Stretching zero-point energy of HBeCl

Consider the 2 bonds of HBeCl, leaving out all other motion: 1 is Be–Cl (1.806 Å, a = 1.5 Å⁻¹); 2 is Be–H (1.322 Å, a = 1.38 Å⁻¹). With Δrᵢ a bond's extension and aᵢ its Morse parameter, let xᵢ = aᵢΔrᵢ ∈ ℝ, pᵢ = −i∂/∂xᵢ and yᵢ = 1 − exp(−xᵢ). Wilson's kinetic matrix and B3LYP/def2-TZVPP force constants, rounded and without couplings under 0.4%, give symmetric matrices g and f. In cm⁻¹, H = p·gp + y·fy, with

p·gp = 5.29p₁² + 35.4p₂² − 7.7p₁p₂,
y·fy = 33900y₁² + 33600y₂².

Bound its lowest eigenvalue E. All claims are about this model, not about experiment.

Bounds, including any figure marked "at least" or "at most", are rounded outwards (lower ones down, upper ones up); within lower bounds, ε and d·η/2 are rounded up, and the bonds' energies down, while the full N is shrunk slightly. The percentages below come from the printed numbers.

Uncoupled, each bond would be a Morse oscillator with energy √(gᵢᵢfᵢᵢ) − gᵢᵢ/4, in all 422.152 + 1081.765 = 1503.917. Since |2gᵢⱼpᵢpⱼ| ≤ ε(gᵢᵢpᵢ² + gⱼⱼpⱼ²) for ε = |gᵢⱼ|/√(gᵢᵢgⱼⱼ), and likewise for f, paying for the cross terms leaves the shares (0.718, 0.718) of the gᵢᵢ and (1, 1) of the fᵢᵢ. So E ≥ 357.88 + 917.77 = 1275.65, and with one quantum in bond 1 the next level is at least 1985.71.

Completing a square with any vector field F(x) gives p·gp ≥ div F − F·g⁻¹F. Take F = N(y − η) for a matrix N with diagonal d, so that div F = Σdᵢ(1 − yᵢ), and put η = f⁻¹d/2. What remains is a quadratic form, and

E ≥ tr N − d·η/2 whenever f − Nᵀg⁻¹N ⪰ 0.

For N = diag(323.6, 981.4) that matrix has the pivots 12400, 0.604, and E ≥ 1305 − 7.94. The choice N = √(gf) makes the matrix vanish. Its trace is half the sum of the harmonic frequencies 807.2, 2196.3, which before their rounding is at least 1501.718. It has d = (414.54, 1087.18) and η = (0.00611, 0.0162), whose unrounded values give d·η/2 ≤ 10.062. A rounded version that passes the test exactly is N = [414.54, −86.14; −86.91, 1087.17], which gives 1491.648.

From above, take the product of exp(−bᵢ(1 − mᵢ)xᵢ + bᵢyᵢ), with b = (80.05, 30.81) and means ⟨y⟩ = m = (0.00625, 0.0162). Its energy is 746.91 (kinetic) + 746.86 (variances) + 10.14 (m·fm). Ritz's method multiplies it by polynomials in y. Each distance below is to the best opposite bound, 1491.6933 or 1491.6953, relative to the anharmonic correction 10.062.

method | bound | distance | time
N diagonal | ≥ 1297.06 | 1930% | 20 ms
N full (4 entries) | ≥ 1491.656 | 0.39% | 2 ms
degree 0 (1 function) | ≤ 1504.0 | 122% | 10 ms
degree 2 (6 functions) | ≤ 1491.94 | 2.5% | 10 ms
degree 4 (15 functions) | ≤ 1491.7011 | 0.078% | 10 ms
degree 6 (28 functions) | ≤ 1491.6953 | 0.020% | 10 ms

Temple's inequality, with the variance 0.8959 at degree 6 and the next level's bound 1985.71, gives E ≥ 1491.6933. That beats the full N. So 1491.6933 ≤ E ≤ 1491.6953 for HBeCl, and the uncoupled value is too high by at least 12.

Relative to the diagonal, bonds 1 and 2 are coupled by −0.281 in g and 0 in f, and their y's have correlation −0.129 in the Ritz state. Ignoring it costs at most 200 from below (N diagonal) and at most 13 from above (a product).

For other masses, recalculate the full N, and the Ritz value at degree 6 with b and m adapted to the new g. A deuteron on bond 2 makes g₂₂ = 19.49 and 1205.750 ≤ E ≤ 1205.814.

Gaps and ratios use the printed bounds unless stated. Intermediate decimals and uncertified values are each rounded from full precision. The final lower bound is from Temple's inequality. The rounded N that is printed proves less.